Solvable potentials from below for an octic potential in three dimensions

(a) A particle in three dimensions has H = −∇² + V with V = 4r⁸ (ħ²/2m = 1). E₀ < E₁ < … are its levels among radial states. Bound the first levels from below, each by its own solvable potential, and enclose the spacing E₁ − E₀.
(b) E₀ < E₁ < … are its levels with angular momentum ℓ = 1. The rest is as in (a).

Bounds are rounded outwards (lower ones down, upper ones up). Percentages and bounds on E₁ − E₀ come from the rounded numbers as printed.

(a) Here ∇²ψ = ψ″ + 2ψ′/r, with weight r².

By the min–max principle, V ≥ V₀ + C everywhere puts each level at least C above the matching level of V₀. The best V₀ can differ for each n.

Level n = 0. The harmonic potential V₀ = 4r² has levels eₙ = 2(4n + 3). Since
  V − V₀ + 189/100 = 4r⁸ − 4r² + 189/100 = 4(r⁴ − 2/5)² + (16/5)(r² − 5/8)² ≥ 0
min–max gives E₀ ≥ 6 − 189/100 = 411/100.

Level n = 1. The harmonic potential V₀ = 16r² has levels eₙ = 4(4n + 3). Since
  V − V₀ + 12 = 4r⁸ − 16r² + 12 = (r² − 1)²(4r⁴ + 8r² + 12) ≥ 0
min–max gives E₁ ≥ 28 − 12 = 16.

Level n = 2. The harmonic potential V₀ = 25r² has levels eₙ = 5(4n + 3). Since
  V − V₀ + 109/5 = 4r⁸ − 25r² + 109/5 = 4(r⁴ − 4/3)² + (32/3)(r² − 75/64)² + 233/5760 ≥ 0
min–max gives E₂ ≥ 55 − 109/5 = 166/5.

Upper bounds. The eigenvalues of H on any two-dimensional subspace, its Ritz values, lie above E₀ and E₁ in turn. Take φ = e^(−5r²/2) and the orthogonal χ = (r² − 3/10)φ. Matrix elements are taken as (g, Hh) = ∫(g′h′ + Vgh). Averaging over the normalized φ², ⟨rⁿ⁺²⟩/⟨rⁿ⟩ = (n + 3)/10, so ⟨r²⟩ = 3/10, ⟨r⁴⟩ = 3/20, ⟨r⁶⟩ = 21/200, ⟨r⁸⟩ = 189/2000, ⟨r¹⁰⟩ = 2079/20000 and ⟨r¹²⟩ = 27027/200000. Then
  (φ, Hφ) = ⟨4r⁸ + 25r²⟩ = 189/500 + 15/2 = 3939/500
  (φ, Hχ) = ⟨4r¹⁰ − 6r⁸/5 + 25r⁴ − 35r²/2⟩ = 2079/5000 − 567/5000 + 15/4 − 21/4 = −1497/1250
  (χ, Hχ) = ⟨4r¹² − 12r¹⁰/5 + 9r⁸/25 + 25r⁶ − 35r⁴ + 49r²/4⟩ = 27027/50000 − 6237/25000 + 1701/50000 + 21/8 − 21/4 + 147/40 = 34377/25000
  ‖χ‖² = ⟨r⁴ − 3r²/5 + 9/100⟩ = 3/20 − 9/50 + 9/100 = 3/50
The Ritz values solve (E − 3939/500)(E − 11459/500) = 747003/31250, so E₀ ≤ 7699/500 − √((188/25)² + 747003/31250) < 6.5 and E₁ ≤ 7699/500 + √((188/25)² + 747003/31250) < 24.4.

So 4.1 ≤ E₀ ≤ 6.5 and 16.0 ≤ E₁ ≤ 24.4, which gives 9.5 ≤ E₁ − E₀ ≤ 20.3. Numerically (not certified) the levels are 6.28, 22.88 and 46.84, so the lower bounds 4.1, 16.0 and 33.2 miss by 13%, 41% and 82% of the first spacing.

(b) Writing ψ = rYf(r), with Y a spherical harmonic, makes f a radial function in 5 dimensions, with ∇²f = f″ + 4f′/r and weight r⁴.

Level n = 0. The harmonic potential V₀ = 9r² has levels eₙ = 3(4n + 5). Since
  V − V₀ + 28/5 = 4r⁸ − 9r² + 28/5 = 4(r⁴ − 2/3)² + (16/3)(r² − 27/32)² + 73/2880 ≥ 0
min–max gives E₀ ≥ 15 − 28/5 = 47/5.

Level n = 1. The harmonic potential V₀ = 16r² has levels eₙ = 4(4n + 5). Since
  V − V₀ + 12 = 4r⁸ − 16r² + 12 = (r² − 1)²(4r⁴ + 8r² + 12) ≥ 0
min–max gives E₁ ≥ 36 − 12 = 24.

Level n = 2. The harmonic potential V₀ = 25r² has levels eₙ = 5(4n + 5). Since
  V − V₀ + 109/5 = 4r⁸ − 25r² + 109/5 = 4(r⁴ − 4/3)² + (32/3)(r² − 75/64)² + 233/5760 ≥ 0
min–max gives E₂ ≥ 65 − 109/5 = 216/5.

Upper bounds. Take φ = √r·e^(−3r²) and the orthogonal χ = (r² − 1/2)φ. Averaging over the normalized φ², ⟨rⁿ⁺²⟩/⟨rⁿ⟩ = (n + 6)/12, so ⟨1/r²⟩ = 3, ⟨r²⟩ = 1/2, ⟨r⁴⟩ = 1/3, ⟨r⁶⟩ = 5/18, ⟨r⁸⟩ = 5/18, ⟨r¹⁰⟩ = 35/108 and ⟨r¹²⟩ = 35/81. Then
  (φ, Hφ) = ⟨4r⁸ + 36r² − 6 + 1/(4r²)⟩ = 10/9 + 18 − 6 + 3/4 = 499/36
  (φ, Hχ) = ⟨4r¹⁰ − 2r⁸ + 36r⁴ − 36r² + 17/4 − 1/(8r²)⟩ = 35/27 − 5/9 + 12 − 18 + 17/4 − 3/8 = −299/216
  (χ, Hχ) = ⟨4r¹² − 4r¹⁰ + r⁸ + 36r⁶ − 66r⁴ + 133r²/4 − 11/4 + 1/(16r²)⟩ = 140/81 − 35/27 + 5/18 + 10 − 22 + 133/8 − 11/4 + 3/16 = 3593/1296
  ‖χ‖² = ⟨r⁴ − r² + 1/4⟩ = 1/3 − 1/2 + 1/4 = 1/12
The Ritz values solve (E − 499/36)(E − 3593/108) = 89401/3888, so E₀ ≤ 2545/108 − √((262/27)² + 89401/3888) < 12.8 and E₁ ≤ 2545/108 + √((262/27)² + 89401/3888) < 34.4.

So 9.4 ≤ E₀ ≤ 12.8 and 24.0 ≤ E₁ ≤ 34.4, which gives 11.2 ≤ E₁ − E₀ ≤ 25.0. Numerically (not certified) the levels are 12.48, 33.23 and 60.40, so the lower bounds 9.4, 24.0 and 43.2 miss by 15%, 44% and 83% of the first spacing.